Closed-form bounds for a C₂₂H₁₆ hydrocarbon with four hexagons in the Hubbard model

The molecule is C₂₂H₁₆, with the SMILES C=C1C=CC(=CC2=C3C=CC4=CC=CC=C4C3=CC=C2)C=C1. Its 22 carbons, numbered in that order, have one π orbital each, and the 25 bonds are 1–2–…–20, 21–22, 2–22, 5–21, 7–20, 8–17 and 11–16. The Hamiltonian is H = −t Σ hᵢⱼ + U Σ nᵢ↑nᵢ↓, where hᵢⱼ = Σσ (c†ᵢσ cⱼσ + h.c.) hops along a bond. Here t = 1 and U = 2, so energies are in units of t.

We bracket E₀, the lowest energy of this finite lattice model with 22 π electrons, from the bond graph and its spectrum. Working figures are rounded, while bounds come from interval arithmetic.

Bounds are rounded outwards (lower ones down, upper ones up), and working figures to the nearest. Gaps and percentages come from the printed bounds, and a percentage after “at least” is rounded down.

The graph is bipartite, with the 11 atoms 1, 3, 5, 7, 9, 11, 13, 15, 17, 19 and 22 on one sublattice and 11 on the other, so by Lieb's theorem the ground state has spin 0. Its adjacency matrix A has no zero eigenvalues, and the eigenvalues are ±x, where y = x² solves y¹¹ − 25y¹⁰ + 265y⁹ − … − 25 = 0. So x = 2.4718, 2.2101, 2.0013, 1.5796, 1.5156, 1.2931, 1.1539, 1, 0.8378, 0.6716 and 0.2275. Dropping the repulsion gives E₀ ≥ −2Σx ≥ −29.925.

At half filling the repulsion equals Σ(nᵢ − 1)². Give each atom all of its repulsion and half of each hop. Its d neighbours act as one orbital with hopping √d/2, so that star's lowest energy is 0.5 − √(0.25 + d). With one of degree 1, 14 of degree 2 and seven of degree 3, E₀ ≥ −0.6181 − 14×1.0000 − 7×1.3028 = −23.7377.

Langer and Mattis's bound splits H − 11 by spin, into two copies of Tσ + 0.5Σsᵢ(nᵢσ − ½), where Tσ is one spin's hopping and sᵢ = 2nᵢ,−σ − 1 = ±1 is conserved. With s the diagonal matrix of those signs, each is at least −½tr√(A² + 0.25 − 0.5(As + sA)). Changing sign on one sublattice reverses only the last term, so by concavity it can be dropped:
E₀ ≥ 11 − tr√(A² + 0.25) ≈ 11 − 2(2.5219 + 2.2660 + 2.0628 + 1.6568 + 1.5959 + 1.3864 + 1.2576 + 1.1180 + 0.9757 + 0.8373 + 0.5493) = −21.4554, and the certified bound is E₀ ≥ −21.456.

Counting closed walks avoids the eigenvalues. From tr A² = 50, Jensen's inequality gives E₀ ≥ 11 − 22√(25/11 + 0.25) ≥ −23.943. The graph has 25 bonds, 35 two-bond paths, 48 three-bond paths, seven three-armed stars and four 6-cycles, so tr A⁴ = 2×25 + 4×35 = 190 and tr A⁶ = 2×25 + 12×35 + 6×48 + 12×7 + 12×4 = 890. The Gauss rule with these moments of y = x² has nodes at the roots of y² − 6y + 5, 1.000 and 5.000, with weights 15.000 and 7.000. It can only overestimate √(y + 0.25), whose fourth derivative is negative, so E₀ ≥ −21.810, which recovers 86% of the 2.487 that Jensen lost.

For upper bounds, let the two spins fill the negative levels of −A with opposite staggered potentials ±Δ. At Δ = 0.2, with ω = √(x² + Δ²), each eigenvalue ±x contributes −x²/ω to the hopping energy and Δ/ω to the total staggered moment.

x | eigenvalues | ω | x²/ω | Δ/ω
2.4718 | 2 | 2.4799 | 2.4637 | 0.0806
2.2101 | 2 | 2.2191 | 2.2011 | 0.0901
2.0013 | 2 | 2.0113 | 1.9913 | 0.0994
1.5796 | 2 | 1.5922 | 1.5671 | 0.1256
1.5156 | 2 | 1.5287 | 1.5026 | 0.1308
1.2931 | 2 | 1.3085 | 1.2779 | 0.1528
1.1539 | 2 | 1.1711 | 1.1370 | 0.1708
1.0000 | 2 | 1.0198 | 0.9806 | 0.1961
0.8378 | 2 | 0.8613 | 0.8149 | 0.2322
0.6716 | 2 | 0.7007 | 0.6437 | 0.2854
0.2275 | 2 | 0.3029 | 0.1709 | 0.6603

The hopping energy is −29.5016, and the moment per atom is m = 0.20219. Each atom's double occupancy is (1 − mᵢ²)/4, and uneven moments only lower the total, so this spin-density wave's repulsion is at most 11(1 − m²) ≈ 10.5503, and E₀ ≤ −18.951. A self-consistent unrestricted determinant reaches −19.060, with |n↑ − n↓| = 0.69 (1), 0.48 (6), 0.28 (3, 22), 0.27 (4, 21), 0.24 (20), 0.23 (2, 18), 0.21 (5), 0.16 (7, 10, 19), 0.13 (8, 9), 0.11 (17), 0.09 (12), 0.08 (14, 15), 0.07 (13, 16) and 0.06 (11) on the atoms in brackets.

The free determinant Φ can also be mixed with Σ(nᵢ↑ − ½)(nᵢ↓ − ½)Φ. Φ's bond orders pᵢⱼ = (sign A)ᵢⱼ are 0.739 (1–2), 0.464 (2–3), 0.798 (3–4), 0.486 (4–5), 0.649 (5–6), 0.511 (6–7), 0.497 (7–8), 0.603 (7–20), 0.534 (8–9), 0.550 (8–17), 0.758 (9–10), 0.513 (10–11), 0.572 (11–12), 0.540 (11–16), 0.708 (12–13), 0.622 (13–14), 0.701 (14–15), 0.590 (15–16), 0.461 (16–17), 0.584 (17–18), 0.677 (18–19) and 0.655 (19–20) up to symmetry. Before rounding, they have Σp⁴ = 3.947 over all pairs and Σp³ = 5.869 over bonds. By Wick's theorem the new state has norm² v = (22 + 2×3.947)/16 = 1.868, and lies (29.925 + 2×5.869)/(4v) = 5.576 above Φ. This two-state mixture has about −18.925 + 2.788 − √(2.788² + 4v), and gives E₀ ≤ −20.041.

With the two-state mixture, −21.456 ≤ E₀ ≤ −20.041, a gap of 7.1% of that state's binding energy from separate atoms. A matrix-product state of bond dimension 200 reaches −20.452, so at least 29% of that gap is on the upper side. Redoing the closed-form constructions at other U, with Δ retuned (to 0, the free determinant, for U ≤ 1), gives:

U | E₀ ≥ | ≤ spin-density wave | ≤ two-state mixture | gap to the best of these
0.5 | −27.363 | −27.174 | −27.257 | 0.39%
1 | −25.137 | −24.424 | −24.741 | 1.6%
4 | −16.251 | −11.482 | −11.274 | 42%
8 | −10.531 | −6.107 | 5.578 | 72%
16 | −5.925 | −3.106 | 38.816 | 91%